Bazley's bounds for two particles on a sphere, with inverse-quartic repulsion

Two spin-½ fermions on the surface of a sphere in ℝ³ have H = −½(∇₁² + ∇₂²) + V, with V = 5/r⁴ along the chord r, for unit radius. E is the lowest level of symmetry ¹D°, whose states are functions of r times (x₁y₂ − x₂y₁)(z₁ − z₂) + (x₁z₂ − x₂z₁)(y₁ − y₂).

Bounds are rounded outwards (lower ones down, upper ones up); a tiny safety margin can shift even round values. Gaps come from the printed numbers.

Write the state as f(r) times the free state with orbital momenta 1 and 2. On f, H = 4 + K + V, and means ⟨…⟩ have the weight r⁵(4 − r²) on [0, 2]. Here Krᵏ = ¼k(k + 8) rᵏ − k(k + 4) rᵏ⁻², so Kr² = −12 + 5r². ⟨Krᵏ⟩ = 0 gives ⟨r⁻⁴⟩ = 3/8, ⟨r⁻²⟩ = 1/2, ⟨r²⟩ = 12/5, ⟨r⁴⟩ = 32/5, ⟨r⁶⟩ = 128/7 and ⟨r⁸⟩ = 384/7.

K has eigenfunctions f₀ = 1 and f₁ = 1 − (5/12)r², at 0 and 5, and ⟨f₁²⟩ = ⟨1 − (5/6)r² + (25/144)r⁴⟩ = 1 − 2 + 10/9 = 1/9. If P projects on the first n, Schwarz's inequality gives Bazley's V ≥ P(PV⁻¹P)⁻¹P. K plus this smaller operator is an n × n matrix with all other levels untouched, so its levels are lower bounds. V⁻¹ = r⁴/5 needs
⟨f₀|r⁴|f₀⟩ = ⟨r⁴⟩ = 32/5
⟨f₀|r⁴|f₁⟩ = ⟨r⁴ − (5/12)r⁶⟩ = 32/5 − 160/21 = −128/105
⟨f₁|r⁴|f₁⟩ = ⟨r⁴ − (5/6)r⁶ + (25/144)r⁸⟩ = 32/5 − 320/21 + 200/21 = 24/35.
Normalized, V⁻¹ ≈ [[1.280, −0.7314], [−0.7314, 1.234]], which is inverted before rounding.
n = 1 gives the level 5/(32/5) ≈ 0.781 < 5, so E − 4 ≥ 0.781.
For n = 2, inverting and adding K gives [[1.181, 0.700], [0.700, 6.225]], with lowest eigenvalue 3.703 − √(2.522² + 0.700²) ≈ 1.086 < 12, so E − 4 ≥ 1.085.

From above, ⟨1/r⁴ − (5/12)/r²⟩ = 3/8 − 5/24 = 1/6 and ⟨1/r⁴ − (5/6)/r² + 25/144⟩ = 3/8 − 5/12 + 25/144 = 19/144 give the Ritz matrix [[1.875, 2.500], [2.500, 10.938]], with lowest eigenvalue 6.4065 − √(4.5315² + 2.500²) ≈ 1.231. Here are the bounds on E − 4, with gaps relative to V's shift of this level, about 1.18.
n | lower | upper | gap
1 | 0.781 | 1.876 | 93%
2 | 1.085 | 1.232 | 12%
4 | 1.1752 | 1.1801 | 0.42%
8 | 1.17922 | 1.17944 | 0.019%
16 | 1.17929013 | 1.17929102 | 7.5×10⁻⁵%
32 | 1.17929067387 | 1.17929067483 | 8.1×10⁻⁸%
Altogether 5.17929067387 ≤ E ≤ 5.17929067483.